Testing eight moments of two boson modes

The a are boson annihilation operators. Does any state have these means?
  (a) ⟨a₂⟩ = 0.08, ⟨a₂†a₁⟩ = 0.32, ⟨a₂†a₂⟩ = 0.96, ⟨a₂†a₂²⟩ = 0.32, ⟨a₂†²a₁⟩ = 0, ⟨a₂†²a₂²⟩ = 0.64, ⟨a₂†²a₁a₂⟩ = 0.32, ⟨a₁†a₂†a₁a₂⟩ = 0.16
  (b) ⟨a₂⟩ = 0.1, ⟨a₂†a₁⟩ = 0, ⟨a₂†a₂⟩ = 0.45, ⟨a₂†a₂²⟩ = −1, ⟨a₂†²a₁⟩ = 0.1, ⟨a₂†²a₂²⟩ = 0.4, ⟨a₂†²a₁a₂⟩ = 0.1, ⟨a₁†a₂†a₁a₂⟩ = 0.05
  (c) ⟨a₂⟩ = 0.3, ⟨a₂†a₁⟩ = 0.2, ⟨a₂†a₂⟩ = 0.6, ⟨a₂†a₂²⟩ = 0.8, ⟨a₂†²a₁⟩ = 0.1, ⟨a₂†²a₂²⟩ = 0.3, ⟨a₂†²a₁a₂⟩ = 0.3, ⟨a₁†a₂†a₁a₂⟩ = 0.65
  (d) ⟨a₂⟩ = −0.5, ⟨a₂†a₁⟩ = 0.3, ⟨a₂†a₂⟩ = 0.2, ⟨a₂†a₂²⟩ = 0, ⟨a₂†²a₁⟩ = 0.1, ⟨a₂†²a₂²⟩ = 0.3, ⟨a₂†²a₁a₂⟩ = −0.4, ⟨a₁†a₂†a₁a₂⟩ = 0.3

(a) For A = x₁ + x₂·a₂† + x₃·a₁†a₂ + x₄·a₂†a₂ with real x, every state has ⟨A†A⟩ = xᵀMx ≥ 0. Here Mᵢⱼ is the real part of ⟨Oᵢ†Oⱼ⟩, for the operators O in A. The given means are real, so the adjoint of each operator has the same mean:
  M₁₁ = 1; M₁₂ = ⟨a₂⟩; M₁₃ = ⟨a₂†a₁⟩; M₁₄ = ⟨a₂†a₂⟩
  M₂₂ = 1 + ⟨a₂†a₂⟩; M₂₃ = ⟨a₂†²a₁⟩; M₂₄ = ⟨a₂⟩ + ⟨a₂†a₂²⟩
  M₃₃ = ⟨a₂†a₂⟩ + ⟨a₁†a₂†a₁a₂⟩; M₃₄ = ⟨a₂†²a₁a₂⟩
  M₄₄ = ⟨a₂†a₂⟩ + ⟨a₂†²a₂²⟩
With the given numbers, M = [[1, 0.08, 0.32, 0.96], [0.08, 1.96, 0, 0.4], [0.32, 0, 1.12, 0.32], [0.96, 0.4, 0.32, 1.6]]. No principal 2 × 2 minor is negative. Completing squares,
  25xᵀMx = (4/7)(2x₁ + 7x₃ + 2x₄)² + (1/49)(2x₁ + 49x₂ + 10x₄)² + (4/21413)(261x₁ + 437x₄)² + (30307/3059)x₁².

No square has a negative coefficient, which proves nothing by itself. But the means are those of (3 − 2a₂† − 2a₁†a₂† − 2a₂†²)|0⟩, of squared norm 25.

(b) With the given numbers, M = [[1, 0.1, 0, 0.45], [0.1, 1.45, 0.1, −0.9], [0, 0.1, 0.5, 0.1], [0.45, −0.9, 0.1, 0.85]]. Completing squares,
  20xᵀMx = (2/5)(x₂ + 5x₃ + x₄)² + (1/20)(20x₁ + 2x₂ + 9x₄)² + (1/5020)(−386x₂ + 251x₄)² − (1607/1255)x₂².

The squared forms are independent, so a negative coefficient makes xᵀMx negative for some x, and no state has these means. For example, A = 2 − 2a₂† + a₁†a₂ − 3a₂†a₂ demands 8 + 4⟨a₂⟩ + 4⟨a₂†a₁⟩ + 2⟨a₂†a₂⟩ − 4⟨a₂†²a₁⟩ + 12⟨a₂†a₂²⟩ − 6⟨a₂†²a₁a₂⟩ + ⟨a₁†a₂†a₁a₂⟩ + 9⟨a₂†²a₂²⟩ ≥ 0, but 8 + 4·0.1 + 2·0.45 − 4·0.1 + 12·(−1) − 6·0.1 + 0.05 + 9·0.4 = −0.05.

(c) With the given numbers, M = [[1, 0.3, 0.2, 0.6], [0.3, 1.6, 0.1, 1.1], [0.2, 0.1, 1.25, 0.3], [0.6, 1.1, 0.3, 0.9]]. Completing squares,
  20xᵀMx = (2/9)(6x₁ + 11x₂ + 3x₃ + 9x₄)² + (1/27)(18x₁ − 13x₂)² + (1/207)(−16x₂ + 69x₃)² − (1481/621)x₂².

No state has these means: A = 1 + 2a₂† − 3a₂†a₂ demands 5 − 8⟨a₂⟩ + 7⟨a₂†a₂⟩ − 12⟨a₂†a₂²⟩ + 9⟨a₂†²a₂²⟩ ≥ 0, but 5 − 8·0.3 + 7·0.6 − 12·0.8 + 9·0.3 = −0.1.

(d) With the given numbers, M = [[1, −0.5, 0.3, 0.2], [−0.5, 1.2, 0.1, −0.5], [0.3, 0.1, 0.5, −0.4], [0.2, −0.5, −0.4, 0.5]]. Completing squares,
  10xᵀMx = (1/5)(3x₁ + x₂ + 5x₃ − 4x₄)² + (1/45)(22x₁ − 21x₂ + 9x₄)² + (2/9)(7x₁ + 3x₂)² − (121/9)x₁².

No state has these means: A = 1 − 2a₁†a₂ − 2a₂†a₂ demands 1 − 4⟨a₂†a₁⟩ + 4⟨a₂†a₂⟩ + 8⟨a₂†²a₁a₂⟩ + 4⟨a₁†a₂†a₁a₂⟩ + 4⟨a₂†²a₂²⟩ ≥ 0, but 1 − 4·0.3 + 4·0.2 + 8·(−0.4) + 4·0.3 + 4·0.3 = −0.2.